A sum of squares for the ionic Hubbard model on two triangles that share a side

The operator cᵢσ removes an electron of spin σ, with nᵢσ = c†ᵢσcᵢσ and nᵢ = nᵢ↑ + nᵢ↓. Summing over both spins, over all sites and over the bonds 1–2, 1–3, 2–3, 2–4, 3–4, H = −Σ t(c†ᵢσcⱼσ + h.c.) + Σ U nᵢ↑nᵢ↓ + Σ ε nᵢ. There are N particles. Enclose the lowest eigenvalue E₀ for
  (a) t = 3 on 2–3 and −2 elsewhere; U = 1; ε = 0 on sites 1, 4 and 1 elsewhere; N = 3
  (b) t = 1 on 1–2, 1–3 and 3 elsewhere; U = 8; ε = 0 on sites 1, 4 and −1 elsewhere; N = 3

Bounds are rounded outwards (lower ones down, upper ones up). Unless stated otherwise, percentages come from the rounded numbers as printed.

(a) The aim is to write the energy as a constant plus squares A†A, whose means cannot be negative. H is unchanged by complex conjugation, ↑ ↔ ↓ and the site permutations (1 4) and (2 3). Average the ground state over the group that these generate, and write ≃ between operators that then have equal means. Then H ≃ 4n₂↑ + 32c†₁↑c₂↑ − 12c†₂↑c₃↑ + 2n₁↑n₁↓ + 2n₂↑n₂↓. Take
  A₁ = 2c₁↑ + 3c₃↑ + 2c₄↑
    A₁†A₁ = 4n₁↑ + 9n₃↑ + 4n₄↑ + (6c†₁↑c₃↑ + 4c†₁↑c₄↑ + 6c†₃↑c₄↑ + h.c.) ≃ 8n₁↑ + 9n₂↑ + 24c†₁↑c₂↑ + 8c†₁↑c₄↑
  A₂ = 4c†₁↑ − 5c†₂↑ − 5c†₃↑ + 4c†₄↑
    A₂†A₂ = 82 − 16n₁↑ − 25n₂↑ − 25n₃↑ − 16n₄↑ + (20c†₁↑c₂↑ + 20c†₁↑c₃↑ − 16c†₁↑c₄↑ − 25c†₂↑c₃↑ + 20c†₂↑c₄↑ + 20c†₃↑c₄↑ + h.c.) ≃ 82 − 32n₁↑ − 50n₂↑ + 160c†₁↑c₂↑ − 32c†₁↑c₄↑ − 50c†₂↑c₃↑
  A₃ = n₃↑ − c†₃↑c₂↑ (a G condition, as squares of one-body operators are called)
    A₃†A₃ = n₂↑ + n₃↑ − n₂↑n₃↑ − (c†₂↑c₃↑ + h.c.) ≃ 2n₂↑ − 2c†₂↑c₃↑ − n₂↑n₃↑
  A₄ = n₄↑n₄↓
    A₄² = n₄↑n₄↓ ≃ n₁↑n₁↓
Let W = 4A₁†A₁ + A₂†A₂ + 23A₃†A₃ + 16A₄², and compare it with the energy term by term:
operator | coefficient in W | in 8H
c†₁↑c₂↑ | 4·24 + 160 = 256 | 256
c†₂↑c₃↑ | −50 + 23·(−2) = −96 | −96
n₁↑n₁↓ | 16 | 16
n₂↑n₂↓ | 0 | 16
n₂↑ | 4·9 − 50 + 23·2 = 32 | 32
n₁↑ | 4·8 − 32 = 0 | 0
c†₁↑c₄↑ | 4·8 − 32 = 0 | 0
n₂↑n₃↑ | 23·(−1) = −23 | 0
1 | 82 | 0
So 8H ≃ W − 82 + 16n₂↑n₂↓ + 23n₂↑n₃↑. As ⟨W⟩ ≥ 0 and products of n's have means in [0, 1] and the other terms in [−½, ½], E₀ ≥ −41/4 = −10.25.

For an upper bound, take the product (unnormalized; a ket lists its sites' occupations 0, ↑, ↓ or 2, and its own creation operators stand in the order of those sites, ↑ before ↓):
  |↑⟩ on site 1
  |200⟩ + |↑↓0⟩ − |↑0↓⟩ − |↓↑0⟩ + |↓0↑⟩ + |020⟩ − |0↑↓⟩ + |0↓↑⟩ + |002⟩ on sites 2, 3 and 4, with ⟨c†₂↑c₃↑⟩ = ⟨c†₂↓c₃↓⟩ = ⟨n₂↑⟩ = ⟨n₂↓⟩ = ⟨n₃↑⟩ = ⟨n₃↓⟩ = 1/3, ⟨c†₂↑c₄↑⟩ = ⟨c†₂↓c₄↓⟩ = ⟨c†₃↑c₄↑⟩ = ⟨c†₃↓c₄↓⟩ = −1/3, ⟨n₂↑n₂↓⟩ = ⟨n₃↑n₃↓⟩ = ⟨n₄↑n₄↓⟩ = 1/9
The blocks are created one after another. Between two of them, hopping has mean 0, and densities are independent. This gives −12·(1/3) + 16·(−1/3) = −28/3 from the hopping, 3·(1/9) = 1/3 from the interaction and 4·(1/3) = 4/3 from the site terms. So ⟨H⟩ = −23/3 ≤ −7.6666.

Hence −10.25 ≤ E₀ ≤ −7.6666, a gap of 28% of the energy that the trial state gains by hopping (9.333). Numerically (uncertified) E₀ ≈ −9.8121, so the upper bound has 83% of the slack. Of the unrounded lower bound's slack in the ground state, in shares rounded to add up, the squares in turn hold 2%, 3%, under 1%, 53%, and the leftover terms 42%.

(b) H is unchanged by complex conjugation, ↑ ↔ ↓ and the site permutation (2 3). Average the ground state over the group that these generate, and write ≃ between operators that then have equal means. Then H ≃ −4n₂↑ − 8c†₁↑c₂↑ − 12c†₂↑c₃↑ − 24c†₂↑c₄↑ + 8n₁↑n₁↓ + 16n₂↑n₂↓ + 8n₄↑n₄↓. Take
  A₁ = 4c₁↑ − 8c₃↑ + 10c₄↑ − 2n₂↓c₂↑ − 5n₃↓c₃↑ − 3n₄↓c₄↑
    A₁†A₁ = 16n₁↑ + 64n₃↑ + 100n₄↑ + 4n₂↑n₂↓ + 105n₃↑n₃↓ − 51n₄↑n₄↓ − (32c†₁↑c₃↑ − 40c†₁↑c₄↑ + 80c†₃↑c₄↑ + 8n₂↓c†₁↑c₂↑ − 16n₂↓c†₂↑c₃↑ + 20n₂↓c†₂↑c₄↑ + 20n₃↓c†₁↑c₃↑ + 50n₃↓c†₃↑c₄↑ + 12n₄↓c†₁↑c₄↑ − 24n₄↓c†₃↑c₄↑ − 10n₂↓n₃↓c†₂↑c₃↑ − 6n₂↓n₄↓c†₂↑c₄↑ − 15n₃↓n₄↓c†₃↑c₄↑ + h.c.) ≃ 16n₁↑ + 64n₂↑ + 100n₄↑ − 64c†₁↑c₂↑ + 80c†₁↑c₄↑ − 160c†₂↑c₄↑ + 109n₂↑n₂↓ − 51n₄↑n₄↓ − 56n₂↑c†₁↓c₂↓ + 32n₂↑c†₂↓c₃↓ − 140n₂↑c†₂↓c₄↓ − 24n₄↑c†₁↓c₄↓ + 48n₄↑c†₂↓c₄↓ + 20n₂↑n₃↑c†₂↓c₃↓ + 42n₂↑n₄↑c†₂↓c₄↓
  A₂ = 4c†₁↑ + 10c†₂↑ + 12c†₃↑ + 10c†₄↑ − 2n₂↓c†₂↑ − 5n₃↓c†₃↑ − 3n₄↓c†₄↑
    A₂†A₂ = 360 − 16n₁↑ − 100n₂↑ − 36n₂↓ − 144n₃↑ − 95n₃↓ − 100n₄↑ − 51n₄↓ + 36n₂↑n₂↓ + 95n₃↑n₃↓ + 51n₄↑n₄↓ − (40c†₁↑c₂↑ + 48c†₁↑c₃↑ + 40c†₁↑c₄↑ + 120c†₂↑c₃↑ + 100c†₂↑c₄↑ + 120c†₃↑c₄↑ − 8n₂↓c†₁↑c₂↑ − 24n₂↓c†₂↑c₃↑ − 20n₂↓c†₂↑c₄↑ − 20n₃↓c†₁↑c₃↑ − 50n₃↓c†₂↑c₃↑ − 50n₃↓c†₃↑c₄↑ − 12n₄↓c†₁↑c₄↑ − 30n₄↓c†₂↑c₄↑ − 36n₄↓c†₃↑c₄↑ + 10n₂↓n₃↓c†₂↑c₃↑ + 6n₂↓n₄↓c†₂↑c₄↑ + 15n₃↓n₄↓c†₃↑c₄↑ + h.c.) ≃ 360 − 16n₁↑ − 375n₂↑ − 151n₄↑ − 176c†₁↑c₂↑ − 80c†₁↑c₄↑ − 240c†₂↑c₃↑ − 440c†₂↑c₄↑ + 131n₂↑n₂↓ + 51n₄↑n₄↓ + 56n₂↑c†₁↓c₂↓ + 148n₂↑c†₂↓c₃↓ + 140n₂↑c†₂↓c₄↓ + 24n₄↑c†₁↓c₄↓ + 132n₄↑c†₂↓c₄↓ − 20n₂↑n₃↑c†₂↓c₃↓ − 42n₂↑n₄↑c†₂↓c₄↓
  A₃ = 5n₄↓ − 6c†₄↓c₂↓ + 7n₄↑n₄↓
    A₃†A₃ = 36n₂↓ + 25n₄↓ − 36n₂↓n₄↓ + 119n₄↑n₄↓ − (30c†₂↓c₄↓ + 42n₄↑c†₂↓c₄↓ + h.c.) ≃ 36n₂↑ + 25n₄↑ − 60c†₂↑c₄↑ − 36n₂↑n₄↑ + 119n₄↑n₄↓ − 84n₄↑c†₂↓c₄↓
  A₄ = 6n₂↓ − 9c†₂↓c₃↓ + 10n₂↑n₂↓
    A₄†A₄ = 36n₂↓ + 81n₃↓ + 220n₂↑n₂↓ − 81n₂↓n₃↓ − (54c†₂↓c₃↓ + 90n₂↑c†₂↓c₃↓ + h.c.) ≃ 117n₂↑ − 108c†₂↑c₃↑ + 220n₂↑n₂↓ − 81n₂↑n₃↑ − 180n₂↑c†₂↓c₃↓
Let W = A₁†A₁ + A₂†A₂ + 2A₃†A₃ + A₄†A₄:
operator | in W | in 30H
c†₁↑c₂↑ | −64 − 176 = −240 | −240
c†₂↑c₃↑ | −240 − 108 = −348 | −360
c†₂↑c₄↑ | −160 − 440 + 2·(−60) = −720 | −720
n₁↑n₁↓ | 0 | 240
n₂↑n₂↓ | 109 + 131 + 220 = 460 | 480
n₄↑n₄↓ | −51 + 51 + 2·119 = 238 | 240
n₂↑ | 64 − 375 + 2·36 + 117 = −122 | −120
n₁↑ | 16 − 16 = 0 | 0
c†₁↑c₄↑ | 80 − 80 = 0 | 0
n₂↑c†₁↓c₂↓ | −56 + 56 = 0 | 0
n₄↑c†₁↓c₄↓ | −24 + 24 = 0 | 0
n₂↑c†₂↓c₃↓ | 32 + 148 − 180 = 0 | 0
n₄↑c†₂↓c₄↓ | 48 + 132 + 2·(−84) = 12 | 0
n₄↑ | 100 − 151 + 2·25 = −1 | 0
n₂↑c†₂↓c₄↓ | −140 + 140 = 0 | 0
n₂↑n₃↑c†₂↓c₃↓ | 20 − 20 = 0 | 0
n₂↑n₄↑c†₂↓c₄↓ | 42 − 42 = 0 | 0
n₂↑n₄↑ | 2·(−36) = −72 | 0
n₂↑n₃↑ | −81 | 0
1 | 360 | 0
So 30H ≃ W − 360 + 2n₂↑ + n₄↑ − 12c†₂↑c₃↑ + 240n₁↑n₁↓ + 20n₂↑n₂↓ + 81n₂↑n₃↑ + 72n₂↑n₄↑ + 2n₄↑n₄↓ − 12n₄↑c†₂↓c₄↓. Thus E₀ ≥ (−360 − 6 − 6)/30 = −62/5 = −12.4.

For an upper bound, take the state:
  4|↑200⟩ + 6|↑↑↓0⟩ + 5|↑↑0↓⟩ − 6|↑↓↑0⟩ − 6|↑↓0↑⟩ + 4|↑020⟩ + 5|↑0↑↓⟩ − 6|↑0↓↑⟩ + 3|↑002⟩ − |0↑↓↑⟩ + |0↓↑↑⟩ on sites 1, 2, 3 and 4, with ⟨c†₁↑c₂↑⟩ = ⟨c†₁↑c₃↑⟩ = 2/79, ⟨c†₁↓c₂↓⟩ = ⟨c†₁↓c₃↓⟩ = ⟨n₁↑n₁↓⟩ = 0, ⟨c†₂↑c₃↑⟩ = 73/237, ⟨c†₂↓c₃↓⟩ = 28/79, ⟨c†₂↑c₄↑⟩ = ⟨c†₃↑c₄↑⟩ = 25/79, ⟨c†₂↓c₄↓⟩ = ⟨c†₃↓c₄↓⟩ = 68/237, ⟨n₂↑n₂↓⟩ = ⟨n₃↑n₃↓⟩ = 16/237, ⟨n₄↑n₄↓⟩ = 3/79, ⟨n₂↑⟩ = ⟨n₃↑⟩ = 26/79, ⟨n₂↓⟩ = ⟨n₃↓⟩ = 89/237
This gives −4·(2/79) − 6·(73/237) − 6·(28/79) − 12·(25/79) − 12·(68/237) = −894/79 from the hopping, 16·(16/237) + 8·(3/79) = 328/237 from the interaction and −2·(26/79) − 2·(89/237) = −334/237 from the site terms. So ⟨H⟩ = −896/79 ≤ −11.3417.

Hence −12.4 ≤ E₀ ≤ −11.3417, a gap of 9.4% of the energy that the trial state gains by hopping (11.316). Numerically E₀ ≈ −11.6056, so the lower bound has 75% of the slack. The squares hold 16%, 16%, 11%, 6%, and the leftover terms 51%.